Two charged anyons with statistics parameter 1/4 in a trap, between two solvable couplings

Two anyons in a plane gain the phase exp(iπα), α = 1/4, on exchange, and their wavefunction vanishes at contact. They have H = ½(p₁² + p₂² + r₁² + r₂²) + V in oscillator units, with V = 12/r at distance r. E is the lowest level with relative angular momentum −2 + α and an unexcited centre of mass.

Bounds are rounded outwards (lower ones down, upper ones up), and λ's fraction of the way between the solvable couplings is rounded down. Relative errors come from the printed numbers.

Write the state as f(r) times the free r^(7/4) exp(−r²/4). On f, H = 15/4 + K + V, and means ⟨…⟩ have the weight r^(9/2) exp(−r²/2). Here Krᵏ = k rᵏ − k(k + 7/2) rᵏ⁻². With V = λ/r and ε = E − 15/4, f = Σcₖrᵏ needs k(k + 7/2)cₖ = λcₖ₋₁ + (k − 2 − ε)cₖ₋₂, with c₀ = 1.

To end at degree 4 the series needs ε = 4, and then c₁ = (2/9)λ, c₂ = −4/11 + (2/99)λ², c₃ = −(68/1287)λ + (4/3861)λ³, c₄ = 4/165 − (4/1287)λ² + (2/57915)λ⁴ and c₅ = (992/546975)λ − (32/328185)λ³ + (4/4922775)λ⁵. The largest zero of c₅, λ² = 60 + √1368, λ ≈ 9.84817, gives the nodeless ground state f ≈ 1 + 2.188r + 1.596r² + 0.4692r³ + 0.04764r⁴.

To end at degree 5 the series needs ε = 5, and then c₁ = (2/9)λ, c₂ = −5/11 + (2/99)λ², c₃ = −(266/3861)λ + (4/3861)λ³, c₄ = 1/22 − (50/11583)λ² + (2/57915)λ⁴, c₅ = (283/65637)λ − (148/984555)λ³ + (4/4922775)λ⁵ and c₆ = −1/1254 + (1699/11223927)λ² − (14/4316895)λ⁴ + (4/280598175)λ⁶. The largest zero of c₆, λ ≈ 12.8574, gives likewise f ≈ 1 + 2.857r + 2.885r² + 1.316r³ + 0.2756r⁴ + 0.02143r⁵.

ε(λ) is concave, being a minimum of linear functions, and λ = 12 lies at least 0.71507 of the way from 9.84817 to 12.8574, so ε ≥ 4 + 0.71507 ≥ 4.7150. The two exact states, used as trial states, give the tangents 4 + 2.15183 × 0.34421 ≤ 4.7407 and 5 − 0.8574 × 0.32138 ≤ 4.7245, whose slopes are their means of 1/r. The chord can be rescaled. Give the first problem 0.29 of the relative kinetic energy and 0.266 of the trap, and the second the rest. They use 9.84817(0.29³ × 0.266)^¼ + 12.8574(0.71³ × 0.734)^¼ ≈ 11.9999 of λ, so ε ≥ (27/4)√(0.29 × 0.266) + (31/4)√(0.71 × 0.734) − 11/4 ≥ 4.7194.

At λ = 12 itself, take ε = 4.709, the best from a scan, and stop at degree 5, working with exact coefficients and rounding only for display:
f ≈ 1 + (8/3)r + 2.481r² + 1.0196r³ + 0.18379r⁴ + 0.010895r⁵
(K + V − 4.709)f ≈ 0.0004336r⁴ + 0.003170r⁵.
Both are positive, so Barta gives ε ≥ 4.709.
With 4.897 and degree 4:
f ≈ 1 + (8/3)r + 2.4639r² + 0.98333r³ + 0.15540r⁴
(K + V − 4.897)f ≈ −0.0005747r³ − 0.1394r⁴.
Their signs differ everywhere, so the mean energy is lower and ε ≤ 4.897.

⟨Krᵏ⟩ = 0 and ⟨r⟩ = μ = √2 Γ(13/4)/Γ(11/4) ≈ 2.241535 give ⟨r²⟩ = 11/2, ⟨r³⟩ = (13/2)μ, ⟨r⁴⟩ = 165/4, ⟨r⁵⟩ = (221/4)μ, ⟨r⁶⟩ = 3135/8, ⟨r⁷⟩ = (4641/8)μ and ⟨r⁸⟩ = 72105/16, and so on. So Barta's unrounded f has ⟨f²⟩ ≈ 3215.6, mean 4.709 + 0.01295773 and variance 3.643×10⁻⁵. The series ends at degree 6 with one change of sign at λ ≈ 10.39, where the second level is therefore at least 6, and it rises with λ, so Temple subtracts 3.643×10⁻⁵/(6 − 4.72195773).

Against the estimate ε ≈ 4.72193756 from 14 powers:
method | ε | relative error
chord | ≥ 4.7150 | 0.15%
rescaled chord | ≥ 4.7194 | 0.054%
series of degree 5 | ≥ 4.709 | 0.27%
Temple | ≥ 4.7219292 | 0.00018%
better tangent | ≤ 4.7245 | 0.054%
series of degree 4 | ≤ 4.897 | 3.7%
mean of Barta's f | ≤ 4.721958 | 0.00043%
Hence 8.4719292 ≤ E ≤ 8.471958.